A one-dimensional complex A₃BC with contact forces

The real line holds three bosons A of mass 9 and charge −1, one particle B of mass 9 and charge 1 and one particle C of mass 1 and charge 1. H = Σpᵢ²/2mᵢ + Σgᵢⱼδ(xᵢ − xⱼ) over ten pairs (ħ = 1), with the charges' products g(AA) = 1, g(AB) = −1, g(AC) = −1 and g(BC) = 1. Is A₃BC stable, and where is the bottom E of its spectrum?

Decimal bounds are rounded outwards (lower ones down, upper ones up). Percentages come from the printed bounds.

A pair of reduced mass μ has the cusp exp(−κ|x|), with κ = −μg: κ(AA) = −1 × 9/2 = −9/2, κ(AB) = 1 × 9/2 = 9/2, κ(AC) = 1 × 9/10 = 9/10 and κ(BC) = −1 × 9/10 = −9/10. So AB is bound at −½ × 9/2 × 1 = −9/4 and AC is bound at −½ × 9/10 × 1 = −9/20.

Hall–Post: the internal kinetic energy is the sum of the pairs' relative ones with weights (mᵢ + mⱼ)/37, and each weight divides that pair's energy. Dropping the AA and BC repulsion leaves E ≥ −3 × (9/4)/(18/37) − 3 × (9/20)/(10/37) = −1887/100 = −18.8700.

Barta: E is at least the least Hψ/ψ of any positive ψ. The product ψ of the ten cusps cancels every δ, and decays in each gap at the rate a = Σκ of the pairs spanning it. With vᵢ = −∂ᵢ ln ψ/mᵢ, the ten orderings up to reflection have
ordering | a | v | Hψ/ψ = −Σ½mv²
AAABC | −18/5, 9/5, 81/5, 9/5 | 2/5, −3/5, −8/5, 8/5, 9/5 | −27
AAACB | −18/5, 9/5, 81/5, 63/5 | 2/5, −3/5, −8/5, 18/5, 7/5 | −729/25
AABAC | −18/5, 9/5, −18/5, 9/5 | 2/5, −3/5, 3/5, −3/5, 9/5 | −36/5
AABCA | −18/5, 9/5, −18/5, −18/5 | 2/5, −3/5, 3/5, 0, −2/5 | −117/25
AACAB | −18/5, 9/5, 0, 63/5 | 2/5, −3/5, 9/5, −7/5, 7/5 | −108/5
AACBA | −18/5, 9/5, 0, −18/5 | 2/5, −3/5, 9/5, 2/5, −2/5 | −27/5
ABAAC | −18/5, 0, −18/5, 9/5 | 2/5, −2/5, 2/5, −3/5, 9/5 | −27/5
ABACA | −18/5, 0, −18/5, −18/5 | 2/5, −2/5, 2/5, 0, −2/5 | −72/25
ACAAB | −18/5, −18/5, 0, 63/5 | 2/5, 0, −2/5, −7/5, 7/5 | −477/25
BAAAC | 63/5, 0, −18/5, 9/5 | −7/5, 7/5, 2/5, −3/5, 9/5 | −108/5
The least value, in AAACB, proves E ≥ −729/25 = −29.1600. The rate between AC and A₂B is −18/5, so ψ is not normalizable and is no trial state.

The v need not be a gradient. Squaring ∂ᵢ + mᵢvᵢ proves E ≥ −max Σ½mv² whenever the separation speeds of two neighbours, before and after their exchange, add up to at least −2g: −2 for AA, 2 for AB, 2 for AC and −2 for BC. The optimum rounds to this, with v reversed and negated in mirror images.
ordering | v | Σ½mv²
AAABC | 0, 0, −0.85, 0.77, 0.83 | 6.26375
AAACB | 0, 0, −0.71, 2.5, 0.44 | 6.26465
AABAC | 0, −0.88, 0.16, 0.54, 1.64 | 6.257
AABCA | 0, −0.94, 0.42, −0.34, 0.56 | 6.239
AACAB | 0, −0.68, 0.91, −0.3, 0.86 | 6.22805
AACBA | 0, −0.81, 1.16, −0.08, 0.76 | 6.25325
ABAAC | −0.65, −0.16, 0.8, −0.18, 1.55 | 6.2435
ABACA | −0.84, −0.26, 0.38, 0.41, 0.68 | 6.29405
ACAAB | −0.48, −0.05, 0.36, −0.64, 0.78 | 6.20225
BAAAC | −0.75, 0.76, 0, −0.16, 1.41 | 6.2397
In ABAAC, for instance, AB has 0.49 + 1.51 = 2 with BAAAC, BA has 0.96 + 1.04 = 2 with AABAC, AA has 2 × (−0.98) = −1.96 and AC has 1.73 + 0.27 = 2 with ABACA. Hence E ≥ −6.29405.

For an upper bound, let the rate in a gap depend freely on the two groups that it separates: a = 2.1 for A–A₂BC, 9.4 for B–A₃C, 1.6 for C–A₃B, 6.7 for A₂–ABC, 5 for AB–A₂C, 1.9 for AC–A₂B and 12.5 for BC–A₃.
ordering | probability, rounded to sum to 1 | v | Σ½mv² | contacts Σga
AAABC | 0.0293 | −7/30, −23/45, −29/45, 109/90, 1.6 | 11.17 | 2.1 + 6.7 − 12.5 + 1.6 = −2.1
AAACB | 0.0050 | −7/30, −23/45, −29/45, 3.1, 47/45 | 13.00 | 2.1 + 6.7 − 12.5 + 9.4 = 5.7
AABAC | 0.1929 | −7/30, −23/45, 8/15, 1/30, 1.6 | 3.986 | 2.1 − 6.7 − 1.9 − 1.6 = −8.1
AABCA | 0.1470 | −7/30, −23/45, 8/15, −0.2, 7/30 | 2.966 | 2.1 − 6.7 + 1.9 − 2.1 = −4.8
AACAB | 0.0125 | −7/30, −23/45, 1.7, −22/45, 47/45 | 8.850 | 2.1 − 6.7 − 5 − 9.4 = −19
AACBA | 0.0559 | −7/30, −23/45, 1.7, 29/90, 7/30 | 3.578 | 2.1 − 6.7 + 5 − 2.1 = −1.7
ABAAC | 0.2586 | −7/30, −29/90, 31/90, 1/30, 1.6 | 2.531 | −2.1 − 5 + 1.9 − 1.6 = −6.8
ABACA | 0.1970 | −7/30, −29/90, 31/90, −0.2, 7/30 | 1.511 | −2.1 − 5 − 1.9 − 2.1 = −11.1
ACAAB | 0.0440 | −7/30, 0.2, −31/90, −22/45, 47/45 | 6.783 | −2.1 − 1.9 + 5 − 9.4 = −8.4
BAAAC | 0.0578 | −47/45, 22/45, 31/90, 1/30, 1.6 | 7.803 | −9.4 + 5 + 1.9 − 1.6 = −4.1
The unrounded entries give E ≤ −3.5760, and sums of 3, 8 and 24 such functions, with identical particles told apart and then symmetrized, give −3.7929, −4.1204 and −4.1970 (4.3 s).

Against E ≤ −4.1970, relative gaps are 350% for Hall–Post, 595% for Barta and 49% for the unrounded v, whose bound is −6.2489 (30 ms). Dropping the AA repulsion lowers that to −9.215. Dropping the BC repulsion lowers that to −7.350.

The same bound on the fragments gives thresholds of at least −5.1624 for C + A₃B, at least −4.4501 for AC + A₂B, at least −4.4491 for A + A₂BC, at least −3.4523 for AB + A₂C, at least −2.2836 for A₂ + ABC, at least −1.9783 for B + A₃C and 0 for BC + A₃. The upper bound is not below the value for C + A₃B, so stability is left open.